Two-electron density-matrix bounds for SiF₂, (14e, 10o)

The model geometry is C2v, with these bond lengths in Å: each Si–F 1.63. Angle: F1–Si–F2 100°. H is the Coulomb Hamiltonian of 14 electrons in the 10 natural orbitals of a ¹A₁ CASSCF/def2-SVP solution, with 9 inner orbitals (5 a₁, 1 b₁, 3 b₂) kept full. This finite model is defined by its integrals in double precision, and its lower bounds say nothing about the continuum.

Orbitals (C2v labels; main atomic weights; outer means beyond the valence shells):
1 (a₁): on Si; Si 3s 65%, F 2p 17%
2 (b₂): nonbonding; F 2p 95%
3 (a₁): nonbonding; F 2p 82%, Si 3s 16%
4 (b₁): π(Si–F); F 2p 89%, Si 3p 10%
5 (a₂): nonbonding π; F 2p 99%
6 (a₁): σ(Si–F); F 2p 75%, Si 3p 18%
7 (b₂): σ(Si–F); F 2p 84%, Si 3p 8%
8 (a₁): σ*(Si–F); Si 3p 41%, Si 3s 13%, non-valence 27%
9 (b₁): π*(Si–F); Si 3p 57%, F 2p 8%, non-valence 35%
10 (b₂): partly outer

The determinant Φ with occupations |2222222000⟩ lies at −487.6339 hartree. E is H's lowest singlet eigenvalue, in millihartree (mEh) from there, and −E will be called the correlation energy. How closely does each positivity condition bound E, and what does it forbid?

Energy bounds are rounded outwards (lower ones down, upper ones up). The gaps and percentages that follow come from the printed numbers, and are rounded down where marked ≥.

⟨H⟩ is linear in the one- and two-electron density matrices (the moments), so its minimum under conditions that every state obeys is a lower bound, here certified in interval arithmetic. The minimizing moments are called the optimum. With annihilators a, occupations n = a†a and their total N, ⟨B†B⟩ ≥ 0 for any linear combination B of monomials aa (D), a†a† (Q) or a†a (G). For aaa (T1) or a†aa (T2), the three-electron terms cancel in ⟨B†B + BB†⟩ ≥ 0. The moments are spin-invariant, and obey the sum rules ⟨X(N − 14)⟩ = ⟨XS_z⟩ = 0 for X = 1 or a†a. So the 14 electrons form 28 singlet and 63 triplet pairs, and the 6 holes 6 and 9. The 737 distinct moments fill blocks of these sizes.
operators | A₁ | A₂ | B₁ | B₂
D, Q, spin 0 | 20 | 10 | 11 | 14
D, Q, spin 1 | 10 | 10 | 11 | 14
G, spin 0 | 30 | 20 | 22 | 28
G, spin 1 | 30 | 20 | 22 | 28
T1, spin 1/2 | 88 | 77 | 78 | 87
T1, spin 3/2 | 26 | 34 | 30 | 30
T2, spin 1/2 | 268 | 232 | 236 | 264
T2, spin 3/2 | 114 | 111 | 108 | 117

H couples Φ by V = 177 mEh to a function with occupations |2222211101⟩ that lies Δ = 2857 above it, so those two alone reach about Δ/2 − √(V² + Δ²/4) = −11. Full CI (1,294 ¹A₁ functions) gives a state Ψ with the leading weights |2222222000⟩ 0.971, |2222211101⟩ 0.0044, |2222121110⟩ 0.0039, |2221212110⟩ 0.0025, |2222112011⟩ 0.0024, |2222220200⟩ 0.0019 and occupations 1.999, 1.997, 1.997, 1.992, 1.989, 1.984, 1.982, 0.023, 0.020, 0.017. Ψ proves E ≤ −77.9598 and is numerically exact, so a lower bound's gap to that is its own slack. Among cheaper upper bounds, CISD (74 functions) gives −74.2, CISDT (308 functions) gives −76.88 and CISDTQ (785 functions) gives −77.915.

In the ladder, Pauli caps each spin orbital at one electron. An eigenvalue is the least value of a condition's mean square over B with coefficients of norm 1, and the last column has those below −10⁻⁵ of the next two conditions, at each optimum.
conditions | E ≥ | gap | gap over −E | seconds | eigenvalues
D | −29235 | 29157.0402 | 37400% | 0.6 | Q −6.0, G −42
D+Pauli | −20458 | 20380.0402 | 26142% | 0.7 | Q −1.0, G −11
DQ | −314 | 236.0402 | 303% | 0.6 | G −0.54, T1 −0.11
DG | −102.5 | 24.5402 | 31% | 0.8 | Q −0.020, T1 −0.0078
DQG | −82.26 | 4.3002 | 5.5% | 1.2 | T1 −0.0011, T2 −0.0022
DQG+T1 | −81.53 | 3.5702 | 4.6% | 3.1 | T2 −0.0015
DQG+T2 | −78.1023 | 0.1425 | 0.18% | 20 | –
DQG+T1+T2 | −78.1023 | 0.1425 | 0.18% | 21 | –

D alone lets orbital 7 [σ(Si–F)] hold 5.72 electrons, and Pauli closes 30% of the D gap.

The D+Pauli optimum violates Q, for example on orbitals 2 [nonbonding] and 5 [nonbonding π]. For B = a†₂↑a†₅↑, B†B = (1−n₂↑)(1−n₅↑) = 1 − n₂↑ − n₅↑ + n₂↑n₅↑ has the rounded mean 0.000 in Ψ, but −0.988 in that optimum. In all, Q closes 99% of the D+Pauli gap. Imposing this inequality alone gains next to nothing. All of Q on these 2 orbitals gains next to nothing.

The DQ optimum violates G, for example on orbitals 5 [nonbonding π], 7 [σ(Si–F)], 8 [σ*(Si–F)] and 9 [π*(Si–F)]. Take B₁ = a†₉↑a₅↑, B₂ = a†₉↓a₅↓, B₃ = a†₇↑a₈↑ and B₄ = a†₇↓a₈↓.
rounded mean of | Ψ | DQ
B₁†B₁ = n₅↑(1−n₉↑) = n₅↑ − n₅↑n₉↑ | 0.990 | 0.933
B₂†B₂ = n₅↓(1−n₉↓) = n₅↓ − n₅↓n₉↓ | 0.990 | 0.933
B₃†B₃ = (1−n₇↑)n₈↑ = n₈↑ − n₇↑n₈↑ | 0.006 | 0.031
B₄†B₄ = (1−n₇↓)n₈↓ = n₈↓ − n₇↓n₈↓ | 0.006 | 0.031
B₁†B₂ = a†₅↑a₉↑a†₉↓a₅↓ = −a†₅↑a†₉↓a₉↑a₅↓ | 0.004 | 0.000
B₁†B₃ = a†₅↑a₉↑a†₇↑a₈↑ = −a†₅↑a†₇↑a₉↑a₈↑ | −0.028 | −0.156
B₁†B₄ = a†₅↑a₉↑a†₇↓a₈↓ = −a†₅↑a†₇↓a₉↑a₈↓ | −0.034 | −0.151
B₂†B₃ = a†₅↓a₉↓a†₇↑a₈↑ = −a†₅↓a†₇↑a₉↓a₈↑ | −0.034 | −0.151
B₂†B₄ = a†₅↓a₉↓a†₇↓a₈↓ = −a†₅↓a†₇↓a₉↓a₈↓ | −0.028 | −0.156
B₃†B₄ = a†₈↑a₇↑a†₇↓a₈↓ = −a†₇↓a†₈↑a₈↓a₇↑ | 0.002 | 0.000
For B = B₁ + B₂ + 3B₃ + 3B₄, the last column gives ⟨B†B⟩ = 0.933 + 0.933 + 9×0.031 + 9×0.031 + 2×0.000 − 6×0.156 − 6×0.151 − 6×0.151 − 6×0.156 + 18×0.000 = −1.260, against 1.388 in Ψ. In all, G closes 98% of the DQ gap. Imposing this 4×4 block alone gives E ≥ −305, or 3.9% of the gain from G. All of G on these 4 orbitals gives E ≥ −290, or 10% of that gain.

The DG optimum violates Q, for example on orbitals 4 [π(Si–F)], 5 [nonbonding π] and 9 [π*(Si–F)]. Take B₁ = a†₉↑a†₉↓, B₂ = a†₄↑a†₄↓ and B₃ = a†₅↑a†₅↓.
rounded mean of | Ψ | DG
B₁†B₁ = (1−n₉↑)(1−n₉↓) = 1 − n₉↑ − n₉↓ + n₉↑n₉↓ | 0.9838 | 0.9799
B₂†B₂ = (1−n₄↑)(1−n₄↓) = 1 − n₄↑ − n₄↓ + n₄↑n₄↓ | 0.0014 | 0.0028
B₃†B₃ = (1−n₅↑)(1−n₅↓) = 1 − n₅↑ − n₅↓ + n₅↑n₅↓ | 0.0018 | 0.0020
B₁†B₂ = a₉↓a₉↑a†₄↑a†₄↓ = a†₄↑a†₄↓a₉↓a₉↑ | −0.0356 | −0.0606
B₁†B₃ = a₉↓a₉↑a†₅↑a†₅↓ = a†₅↑a†₅↓a₉↓a₉↑ | −0.0408 | −0.0610
B₂†B₃ = a₄↓a₄↑a†₅↑a†₅↓ = a†₅↑a†₅↓a₄↓a₄↑ | 0.0015 | −0.0023
For B = B₁ + 5B₂ + 5B₃, the last column gives ⟨B†B⟩ = 0.9799 + 25×0.0028 + 25×0.0020 − 10×0.0606 − 10×0.0610 − 50×0.0023 = −0.2311, against 0.3748 in Ψ. In all, Q closes 82% of the DG gap. Imposing this 3×3 block alone gives E ≥ −102.0, or 2.5% of the gain from Q. All of Q on these 3 orbitals gives E ≥ −101.2, or 6.4% of that gain.

The DQG optimum violates T1, for example on orbitals 2, 3 [nonbonding], 6, 7 [σ(Si–F)], 8 [σ*(Si–F)] and 10 [partly outer]. Take B₁ = a₈↑a₆↑a₃↑, B₂ = a₈↑a₇↑a₂↑ and B₃ = a₁₀↑a₇↑a₆↑ (braces are anticommutators).
rounded mean of | Ψ | DQG
{B₁†, B₁} = n₃↑n₆↑n₈↑ + (1−n₃↑)(1−n₆↑)(1−n₈↑) = 1 − n₃↑ − n₆↑ − n₈↑ + n₃↑n₆↑ + n₃↑n₈↑ + n₆↑n₈↑ | 0.00612 | 0.00635
{B₂†, B₂} = n₂↑n₇↑n₈↑ + (1−n₂↑)(1−n₇↑)(1−n₈↑) | 0.00485 | 0.00521
{B₃†, B₃} = n₆↑n₇↑n₁₀↑ + (1−n₆↑)(1−n₇↑)(1−n₁₀↑) | 0.00147 | 0.00075
{B₁†, B₂} = [n₈↑ + (1−n₈↑)]a†₃↑a†₆↑a₇↑a₂↑ = a†₃↑a†₆↑a₇↑a₂↑ | −0.00002 | 0.00035
{B₁†, B₃} = −[n₆↑ + (1−n₆↑)]a†₃↑a†₈↑a₁₀↑a₇↑ = −a†₃↑a†₈↑a₁₀↑a₇↑ | −0.00145 | −0.00158
{B₂†, B₃} = [n₇↑ + (1−n₇↑)]a†₂↑a†₈↑a₁₀↑a₆↑ = a†₂↑a†₈↑a₁₀↑a₆↑ | −0.00149 | −0.00171
For B = B₁ + B₂ + 4B₃, the last column gives ⟨B†B + BB†⟩ = 0.00635 + 0.00521 + 16×0.00075 + 2×0.00035 − 8×0.00158 − 8×0.00171 = −0.00206, against 0.01093 in Ψ. In all, T1 closes 17% of the DQG gap. Imposing this 3×3 block alone gains next to nothing. All of T1 on these 6 orbitals gives E ≥ −82.23, or 4.1% of the gain from T1.

The DQG optimum violates T2, for example on orbitals 3 [nonbonding], 6, 7 [σ(Si–F)] and 10 [partly outer]. Take B₁ = a†₆↓a₇↑a₃↑, B₂ = a†₁₀↓a₁₀↑a₇↑ and B₃ = a†₃↓a₇↑a₆↑.
rounded mean of | Ψ | DQG
{B₁†, B₁} = n₃↑(1−n₆↓)n₇↑ + (1−n₃↑)n₆↓(1−n₇↑) = n₆↓ − n₃↑n₆↓ + n₃↑n₇↑ − n₆↓n₇↑ | 0.00559 | 0.00563
{B₂†, B₂} = n₇↑n₁₀↑(1−n₁₀↓) + (1−n₇↑)(1−n₁₀↑)n₁₀↓ | 0.00492 | 0.00411
{B₃†, B₃} = (1−n₃↓)n₆↑n₇↑ + n₃↓(1−n₆↑)(1−n₇↑) | 0.00101 | 0.00064
{B₁†, B₂} = −[n₇↑ + (1−n₇↑)]a†₃↑a†₁₀↓a₁₀↑a₆↓ = −a†₃↑a†₁₀↓a₁₀↑a₆↓ | −0.00114 | −0.00121
{B₁†, B₃} = −[n₇↑ + (1−n₇↑)]a†₃↑a†₃↓a₆↓a₆↑ = −a†₃↑a†₃↓a₆↓a₆↑ | −0.00073 | −0.00139
{B₂†, B₃} = −[n₇↑ + (1−n₇↑)]a†₃↓a†₁₀↑a₁₀↓a₆↑ = −a†₃↓a†₁₀↑a₁₀↓a₆↑ | −0.00114 | −0.00121
For B = B₁ + B₂ + 3B₃, the last column gives ⟨B†B + BB†⟩ = 0.00563 + 0.00411 + 9×0.00064 − 2×0.00121 − 6×0.00139 − 6×0.00121 = −0.00252, against 0.00610 in Ψ. In all, T2 closes 97% of the DQG gap. Imposing this 3×3 block alone gains next to nothing. All of T2 on these 4 orbitals gives E ≥ −82.24, or 0.5% of the gain from T2.

The DQG+T1 optimum violates T2, for example on orbitals 1 [on Si] and 9 [π*(Si–F)]. For B = a†₁↓a₉↑a₁↑, {B†, B} = n₁↑(1−n₁↓)n₉↑ + (1−n₁↑)n₁↓(1−n₉↑) = n₁↓ − n₁↑n₁↓ + n₁↑n₉↑ − n₁↓n₉↑ has the mean 0.00012 in Ψ, but −0.00004 in that optimum. In all, T2 closes 96% of the DQG+T1 gap. Imposing this inequality alone gains next to nothing. All of T2 on these 2 orbitals gains next to nothing.

The optima's moments, here and above, are uncertified. In this selection, n with no arrow counts both spins, and S is an orbital's spin.
rounded mean of | Ψ | DQG+T1+T2 | DQG+T1 | DQG | DQ
n₁ | 1.999 | 1.999 | 1.999 | 1.999 | 1.997
n₂ | 1.997 | 1.997 | 1.997 | 1.997 | 1.943
n₃ | 1.997 | 1.997 | 1.997 | 1.997 | 1.924
n₄ | 1.992 | 1.992 | 1.991 | 1.990 | 1.963
n₅ | 1.989 | 1.989 | 1.988 | 1.987 | 1.926
n₆ | 1.984 | 1.984 | 1.983 | 1.983 | 1.951
n₇ | 1.982 | 1.982 | 1.981 | 1.981 | 1.937
n₈ | 0.023 | 0.023 | 0.024 | 0.024 | 0.124
n₉ | 0.020 | 0.020 | 0.024 | 0.024 | 0.134
n₁₀ | 0.017 | 0.017 | 0.018 | 0.018 | 0.101
a†₈↑a†₈↓a₇↓a₇↑ | −0.044 | −0.044 | −0.045 | −0.045 | −0.118
a†₉↑a†₉↓a₅↓a₅↑ | −0.041 | −0.041 | −0.049 | −0.049 | −0.189
a†₈↑a†₈↓a₆↓a₆↑ | −0.039 | −0.039 | −0.043 | −0.043 | −0.073
S₅·S₉ | −0.005 | −0.005 | −0.005 | −0.004 | 0.000

So −78.1023 ≤ E ≤ −77.9598. CISD provably holds at least 74.2/82.26 ≥ 90.2% of the correlation energy by DQG, and 74.2/78.1023 ≥ 95.0% by DQG+T1+T2.